A moment bootstrap for the Hubbard model with exchange on the square bilayer at n = 1/4

Spin-½ electrons move on an infinite two-dimensional lattice with sites A and B in each cell. Each cell's bonds, with the far end's cell offset in brackets, are of two types:
  α: A–A(1,0), B–B(1,0), A–A(0,1), B–B(0,1), with t = 1, J = −0.4
  β (between the layers): A–B, with t = 1.5, J = −0.9
Each site has five bonds.

  H = Σ_bonds [−t T_ij + J S_i·S_j] + Σ_sites U d_i,

with T_ij = Σ_σ (c†_iσ c_jσ + h.c.), n_i = n_i↑ + n_i↓, d_i = n_i↑ n_i↓ and S_i the spin at i. Here U = 3. There are n = 1/4 electrons per site, or 1/2 per cell, and e is the ground-state energy per site. Which families of operators raise the lower bound on e most?

Bounds on e are rounded outwards (lower ones down, upper ones up), and a tiny safety margin can shift even round values. Gaps and percentages come from the rounded bounds.

For any operators O_a, the matrix ⟨O_a† O_b⟩ is positive semidefinite. The expectation values (moments) of a ground state averaged over the symmetries of H obey this. So the least energy of all symmetric moments that do, and that have the given density, is a lower bound, which a sum of squares certifies. Sites are named by position, so B10 is site B of cell (1,0). The equation of motion
  [c↑(A11), H] = −[c↑(A01) + c↑(A10) + c↑(A12) + c↑(A21)] + 3 n↓(A11) c↑(A11) − 1.5 c↑(B11) − 0.2([S(A01) + S(A10) + S(A12) + S(A21)]·σ c(A11))↑ − 0.45(S(B11)·σ c(A11))↑
suggests which O to try, with σ the Pauli matrices.

Positive density matrices on single bonds, kept throughout, give e ≥ −1.3751. At that optimum the amplitudes g = ⟨c†_i↑ c_j↑⟩ around a site have Σg² = 5 × 0.125² ≈ 0.078, within Pauli's limit ⟨n↑⟩(1 − ⟨n↑⟩) = 0.125 × 0.875 ≈ 0.109. Operators are taken from windows: those of radius 0 to 2, counted in bonds, around the sites A00 B00 hold 2, 10 and 26 sites. Taking as O every c_i and c†_i in the largest window gives −1.1092. That optimum has Σg² = 4 × 0.090² + 0.125² ≈ 0.048. The site is empty, spin up, spin down or doubly occupied with probabilities 0.750, 0.125, 0.125 and 0, for which Cauchy–Schwarz allows 0.125(√0.750 + √0)² ≈ 0.094. Adding b_iσ = (2n_i,−σ − 1)c_iσ gives −1.0770. With windows of radius 0, 1 and 2 this bound is −1.3751, −1.1986 and −1.0770.

Upper bounds come from trial states. Uncorrelated sites, filled at random so as to minimize just the on-site terms, have energy 0. A Hartree–Fock state with no appreciable local spins and about equal densities on all sites gives e ≤ −0.9657. Separate strips holding 4/5 of the bonds, in matrix-product states of bond dimension 50, give e ≤ −0.8900. A gap is the distance from a lower bound to −0.9657, relative to the energy 0.9657 gained over the uncorrelated sites.

Each round now tries every remaining family and keeps the best. One-site operators fill the window of radius 2, and the others that of radius 1, which has 13 bonds. Here a pair i, j is a bond; a triple i, j, k is any three connected sites; l is two bonds from i; ñ_i = n_i − 1. Adjoints and all spin components are included. The 4-site ρ is the density matrix of the sites A00 B00 A01 B01. Each entry is the rise of the rounded lower bound, in percent of the distance 0.1113 from −1.0770 to the upper bound, and 0 stands for anything under 0.05.
family | new moments at first | round 1 | round 2
{n_i, n_i², S_i, c†_i c_j} | 147 | 2.6 | 1.8
{c_i c_i, c_i c_j} | 53 | 0 | 0
ñ_i c_j | 97 | 14.9 | 2.4
S_i c_j | 118 | 24.0 | kept
c†_i c_j c_j | 97 | 0.5 | 1.3
S_i S_j | 27 | 0 | 0
ñ_i b_j | 97 | 14.4 | 1.6
c†_i c_j c_k | 1131 | 17.5 | 5.3
ñ_i ñ_j c_k | 738 | 1.6 | 0.2
c†_i c_l | 81 | 0 | 0
ñ_i c_l | 163 | 3.0 | 0.1
S_i c_l | 205 | 5.8 | 5.0
4-site ρ | 275 | 7.3 | 1.3
Once S_i c_j is in, the gain from c†_i c_j c_j grows from 0.5% to 1.3%. Most of what ñ_i b_j offered in round 1 is also supplied by S_i c_j. Most of what ñ_i c_j offered in round 1 is also supplied by S_i c_j.

In the ladder each row adds to those above it. The last columns are some uncertified means at one optimum. Sums and limits use their unrounded values.
added | moments | largest matrix | seconds for this solve alone | lower bound | gap | d_i | T_ij on α | S_i·S_j on α | T_ij on β | S_i·S_j on β | Σg² | its Cauchy–Schwarz limit
bonds only | 18 | 4 | <0.1 | −1.3751 | 42% | 0.000 | 0.500 | 0.000 | 0.500 | 0.000 | 0.078 | 0.094
c_i | 33 | 26 | <0.1 | −1.1092 | 15% | 0.000 | 0.360 | 0.017 | 0.500 | 0.000 | 0.048 | 0.094
b_i | 63 | 52 | 0.1 | −1.0770 | 12% | 0.002 | 0.347 | 0.017 | 0.500 | −0.002 | 0.046 | 0.101
S_i c_j | 181 | 78 | 0.3 | −1.0503 | 8.8% | 0.006 | 0.354 | 0.004 | 0.491 | −0.019 | 0.046 | 0.107
c†_i c_j c_k | 1491 | 246 | 47 | −1.0444 | 8.1% | 0.008 | 0.357 | −0.006 | 0.490 | −0.020 | 0.047 | 0.108

From the bound −1.0444 after round 2, leaving out c_i costs 0.2111; S_i c_j costs 0.0131; b_i costs 0.0088; c†_i c_j c_k costs 0.0059.

The gap 0.0787 of the best bound splits among the terms of H by the difference of their uncertified means:
term | coefficient per site | mean in the bound | in the best trial state | part of the gap
d_i | 3 | 0.0075 | 0.0156 | 0.0243
T_ij on α bonds | −2 | 0.3568 | 0.3281 | 0.0574
S_i·S_j on α bonds | −0.8 | −0.0062 | −0.0101 | 0.0031
T_ij on β bonds | −0.75 | 0.4897 | 0.5000 | −0.0077
S_i·S_j on β bonds | −0.45 | −0.0199 | −0.0234 | 0.0016

Result: −1.0444 ≤ e ≤ −0.9657, a gap of 8.1%.